The vorticity at which a superconducting ring nucleates in a non-uniform field

The linearized Ginzburg–Landau operator H = (−i∇ − A)² − 6r² acts on the continuum ring 2/3 < r < 1, with ∂ψ/∂r = 0 at r = 2/3 and ∂ψ/∂r = −½ψ at r = 1. The field is B = 2 + 4r², in the hole too, so A_φ = r + r³. Which angular factor e^(imφ) has the lowest level E, and what is E?

Bounds are rounded outwards (lower ones down, upper ones up). Gaps come from the printed numbers.

The enclosed flux is Φ = r² + r⁴ quanta, and sector m has the potential (m − Φ)²/r² − 6r². Since 52/81 ≤ Φ ≤ 2, any m < 0 or m > 2 has a higher potential everywhere than the nearer of those two, and can't be lowest. Put r = 2/3 + (1/3)x and call the radial function f(x). For f > 0 obeying the boundary conditions, a sector's lowest level lies within the range of Hf/f (Barta). When its numerator and denominator are expanded in x^j(1 − x)^(n − j), with n the larger degree, Hf/f is a weighted mean of the ratios of their coefficients. Numerical solutions suggest separating the sectors at −1.8.

m = 1: Hf = [−(26244 + 26244x + 6561x²)f″ − (13122 + 6561x)f′ − (6935 + 19496x + 8954x² − 136x³ − 1633x⁴ − 664x⁵ − 130x⁶ − 16x⁷ − x⁸)f]/(2916 + 2916x + 729x²), with f′(1) = −(1/6)f(1) and f′(0) = 0.
  f = 32 − x² − x³, f′ = −2x − 3x²,
  Hf/f = (−169432 − 387676x − 56519x² + 89832x³ + 80706x⁴ + 30066x⁵ + 2391x⁶ − 1785x⁷ − 762x⁸ − 146x⁹ − 17x¹⁰ − x¹¹)/(93312 + 93312x + 20412x² − 5832x³ − 3645x⁴ − 729x⁵).
The ratios are −169432/93312 ≈ −1.82, −2251428/1119744 ≈ −2.01, −13252039/6085692 ≈ −2.18, −45820539/19773396 ≈ −2.32, −103669002/42674931 ≈ −2.43, −161326836/64230732 ≈ −2.51, −176185125/68789169 ≈ −2.56, −134871804/52413642 ≈ −2.57, −70752366/27839781 ≈ −2.54, −24126984/9815256 ≈ −2.46, −4782969/2066715 ≈ −2.31, −413343/196830 ≈ −2.10, all below −1.8.

m = 0: Hf = [−(13122 + 6561x)f″ − 6561f′ − (2536 + 2972x + 318x² − 875x³ − 460x⁴ − 102x⁵ − 14x⁶ − x⁷)f]/(1458 + 729x).
  f = 13 − x², f′ = −2x,
  Hf/f = (−6724 − 12392x − 1598x² + 14347x³ + 6298x⁴ + 451x⁵ − 278x⁶ − 89x⁷ − 14x⁸ − x⁹)/(18954 + 9477x − 1458x² − 729x³).
The ratios are −6724/18954 ≈ −0.35, −72908/180063 ≈ −0.40, −342798/756702 ≈ −0.45, −908631/1846557 ≈ −0.49, −1482354/2883924 ≈ −0.51, −1523448/2989629 ≈ −0.51, −963252/2057238 ≈ −0.47, −342630/906147 ≈ −0.38, −52488/231822 ≈ −0.23, 0/26244 ≈ 0.00, all above −1.8.

m = 2: Hf = [−(26244 + 26244x + 6561x²)f″ − (13122 + 6561x)f′ + (4324 − 30512x − 14300x² − 1160x³ + 1471x⁴ + 664x⁵ + 130x⁶ + 16x⁷ + x⁸)f]/(2916 + 2916x + 729x²).
  f = 43 + 6x² − 9x³ + 2x⁴, f′ = 12x − 27x² + 8x³,
  Hf/f = (−128996 − 367232x + 395194x² − 475259x³ + 50757x⁴ + 89268x⁵ − 3744x⁶ − 10887x⁷ − 2211x⁸ + 254x⁹ + 122x¹⁰ + 23x¹¹ + 2x¹²)/(125388 + 125388x + 48843x² − 8748x³ − 16038x⁴ − 729x⁵ + 1458x⁶).
The ratios are −128996/125388 ≈ −1.03, −1915184/1630044 ≈ −1.17, −12158094/9703719 ≈ −1.25, −45100199/34961382 ≈ −1.29, −110889144/84859245 ≈ −1.31, −192542112/146102535 ≈ −1.32, −243742176/182857257 ≈ −1.33, −227436093/167538051 ≈ −1.36, −155366910/111473577 ≈ −1.39, −75696444/52506225 ≈ −1.44, −24918678/16612452 ≈ −1.50, −4966677/3168963 ≈ −1.57, −452709/275562 ≈ −1.64, all above −1.8.

So the ground state has m = 1. Polynomials fitted to flatten Hf/f about the numerical energies, checked exactly, for it and for m = 2, which lies about 0.959 higher:
degree | E ≥ | E ≤ | m = 2 level ≥ | ≤ | E's gap/splitting | seconds
3 | −2.52 | −1.94 | −1.8 | −0.4 | 0.60 | 0.02
4 | −2.3382 | −2.3284 | −1.43 | −1.31 | 0.010 | 0.02
6 | −2.3342 | −2.3327 | −1.3778 | −1.3712 | 0.0016 | 0.03
8 | −2.333481 | −2.333464 | −1.37459 | −1.37446 | 1.8e-5 | 0.04
11 | −2.333472866 | −2.333472832 | −1.37452859 | −1.37452828 | 3.5e-8 | 0.06

The candidate sectors' lowest levels are about −0.375 (m = 0), −2.3335 (m = 1) and −1.3745 (m = 2). The commutator bound H ≥ B − 6r² would claim 0, which is false here: it omits a boundary term.

The lowest sector as B is scaled:
factor | m | lower | upper
0.3 | 0 | −2.3892 | −2.3891
0.55 | 1 | −2.3377 | −2.3376
0.85 | 1 | −2.4344 | −2.4343
1 | 1 | −2.3335 | −2.3334
1.1 | 1 | −2.2114 | −2.2113
So E is lower at factor 0.85 than at 0.55, although the field is stronger.